Quantum bond vibrations in a C₂₈H₁₆ skeleton with seven six-membered rings

In a Su–Schrieffer–Heeger model without Coulomb terms, 28 π electrons in all, each of spin ½, move on 28 carbon atoms, bonded along 1–2–3–4–5–6–7–8–9–10–11–12–3, 1–13–11, 6–20–21–22–23–24–19–20, 7–12, 8–18–19, 9–17–16–15–14–10, 22–28–27–26–25–23. The one-electron matrix h has −t on each of the 34 bonds, and each t is the coordinate of its own untruncated oscillator, with the potential (t − 1)²/κ and the quantum ω. In units of an unstrained bond's hopping, κ = 0.8 and ω = 0.2. Enclose the ground energy E, counted from the free oscillators' zero-point energy.

Bounds are rounded outwards (lower ones down, upper ones up), and both terms of a bond's energy are rounded so as to lower it. The tables' gaps come from the printed numbers.

At t = 1, det(x + h) = (x − 1)²(x + 1)²(x²⁴ − 32x²² + 444x²⁰ − 3519x¹⁸ + 17665x¹⁶ − 58844x¹⁴ + 132422x¹² − 200873x¹⁰ + 201050x⁸ − 126917x⁶ + 46573x⁴ − 8527x² + 529). The occupied Hückel levels are −2.630, −2.357, −2.100, −2.010, −1.602, −1.560, −1.428, −1.251, −1.163, −1.000, −1.000, −0.754, −0.658, −0.341, which before rounding give −39.709. A Lewis structure that doubles 1–13, 2–3, 4–5, 6–7, 8–18, 9–17, 10–14, 11–12, 15–16, 19–24, 20–21, 22–28, 23–25, 26–27, at t = 1.8, gives E ≤ −14·2.8 = −39.2.

At any geometry the electrons' energy is at least −tr|X|, with X = h − μ, and tr|X| ≤ tr(A + XA⁻¹X)/2 for every matrix A > 0. That is quadratic in the t's, so H lies above a set of softened harmonic oscillators. For μ = 0 and a diagonal A, each atom adds −A/2. A bond gains −ct², with c the mean of 1/A on its two atoms, and its ground energy is −c/(1 − κc) + (ω/2)(√(1 − κc) − 1).
A = 2.4, as in McClelland's bound, gives E ≥ −28·1.2 − 34(0.625 + 0.0184) = −55.4756. Better, take A = 2.2 on the 16 atoms with two bonds and 2.6 on the twelve atoms with three bonds:
nine bonds of type 2–2: c = 5/11, 1 − κc = 7/11, energy −0.7143 − 0.0203
14 bonds of type 2–3: c = 60/143, 1 − κc = 95/143, energy −0.6316 − 0.0185
eleven bonds of type 3–3: c = 5/13, 1 − κc = 9/13, energy −0.5556 − 0.0168
So E ≥ −(16·2.2 + 12·2.6)/2 − 9·0.7346 − 14·0.6501 − 11·0.5724 = −55.2092.

From above, relaxing the bonds to t = 1 + κp, with p the bond order, moves the levels to −3.77, −3.43, −3.11, −2.94, −2.41, −2.31, −2.10, −1.87, −1.67, −1.50, −1.48, −1.14, −1.05, −0.60, at an elastic cost of 9.566. From the unrounded levels, that determinant gives E ≤ −49.226, and mixing in states with one phonon and one electron–hole pair gives E ≤ −49.446 (90 ms). The unrounded levels' HOMO–LUMO gap goes from 0.683 to 1.209. The tables give upper minus lower bound relative to the upper bound's gain over Hückel, here 9.737. The choice A = |X|, with μ at the Fermi level, makes the inequality exact at one geometry. At the relaxed one its diagonal is 2.05, 1.94, 2.31, 1.96, 1.99, 2.24, 2.24, 2.26, 2.26, 2.26, 2.26, 2.26, 1.95, 1.99, 2.03, 2.03, 1.99, 1.86, 2.32, 2.27, 1.88, 2.31, 2.32, 1.85, 1.96, 2.02, 2.02, 1.96. The first two rows are worked above, and each later bound is a separate certificate with a full matrix A.
A | E ≥ | gap
a number | −55.4756 | 62%
by number of bonds | −55.2092 | 59%
|X| with every t ≈ 1.47 | −50.462 | 10%
|X| at the relaxed geometry | −50.183 | 7.6%
optimized (40 ms) | −50.158 | 7.3%

At the relaxed geometry the comparison potential touches the true one and is convex, so for classical nuclei that geometry is the global minimum (to 10⁻⁶ in energy). The optimized A leaves frequencies of 0.60 to 0.83 times ω. Against the determinant it loses 0.932, 2.5% of that in the potential's minimum and 97.5% in zero-point energy, while the phonon admixture gains 0.220. Uncertified:
bonds | Hückel p | relaxed t | mean t in the lower bound
1–2 | 0.69 | 1.57 | 1.55
1–13 | 0.64 | 1.49 | 1.50
2–3 | 0.57 | 1.45 | 1.45
3–4 | 0.53 | 1.40 | 1.39
3–12 | 0.53 | 1.44 | 1.43
4–5 | 0.75 | 1.62 | 1.61
5–6 | 0.55 | 1.41 | 1.41
6–7 | 0.57 | 1.49 | 1.47
6–20 | 0.46 | 1.35 | 1.35
7–8 | 0.48 | 1.36 | 1.37
7–12 | 0.52 | 1.40 | 1.40
8–9, 10–11 | 0.42 | 1.29 | 1.30
8–18 | 0.68 | 1.59 | 1.56
9–10 | 0.56 | 1.47 | 1.46
9–17, 10–14 | 0.61 | 1.49 | 1.48
11–12 | 0.53 | 1.43 | 1.42
11–13 | 0.63 | 1.53 | 1.51
14–15, 16–17 | 0.68 | 1.55 | 1.55
15–16 | 0.64 | 1.51 | 1.50
18–19 | 0.53 | 1.39 | 1.40
19–20 | 0.49 | 1.39 | 1.38
19–24 | 0.61 | 1.50 | 1.49
20–21 | 0.64 | 1.52 | 1.51
21–22 | 0.59 | 1.48 | 1.46
22–23 | 0.49 | 1.40 | 1.39
22–28 | 0.54 | 1.40 | 1.41
23–24 | 0.60 | 1.49 | 1.47
23–25 | 0.54 | 1.40 | 1.40
25–26, 27–28 | 0.73 | 1.62 | 1.60
26–27 | 0.59 | 1.43 | 1.44

one change | range of relaxed t | E ≥, relaxed A | E ≥, optimized A | E ≤ | gap
ω = 0.03 | as above | −49.371 | −49.370 | −49.263 | 1.1%
ω = 0.3 | as above | −50.661 | −50.607 | −49.539 | 11%
ω = 0.5 | as above | −51.618 | −51.478 | −49.704 | 18%
ω = 1 | as above | −54.008 | −53.536 | −50.030 | 34%
κ = 0.1 | 1.04 to 1.08 | −41.044 | −41.043 | −40.933 | 9.0%
κ = 0.2 | 1.08 to 1.15 | −42.369 | −42.366 | −42.153 | 8.7%
κ = 0.3 | 1.12 to 1.23 | −43.686 | −43.679 | −43.372 | 8.4%
κ = 1.2 | 1.41 to 1.96 | −55.318 | −55.278 | −54.304 | 6.7%
κ = 1.5 | 1.48 to 2.23 | −59.152 | −59.100 | −57.955 | 6.3%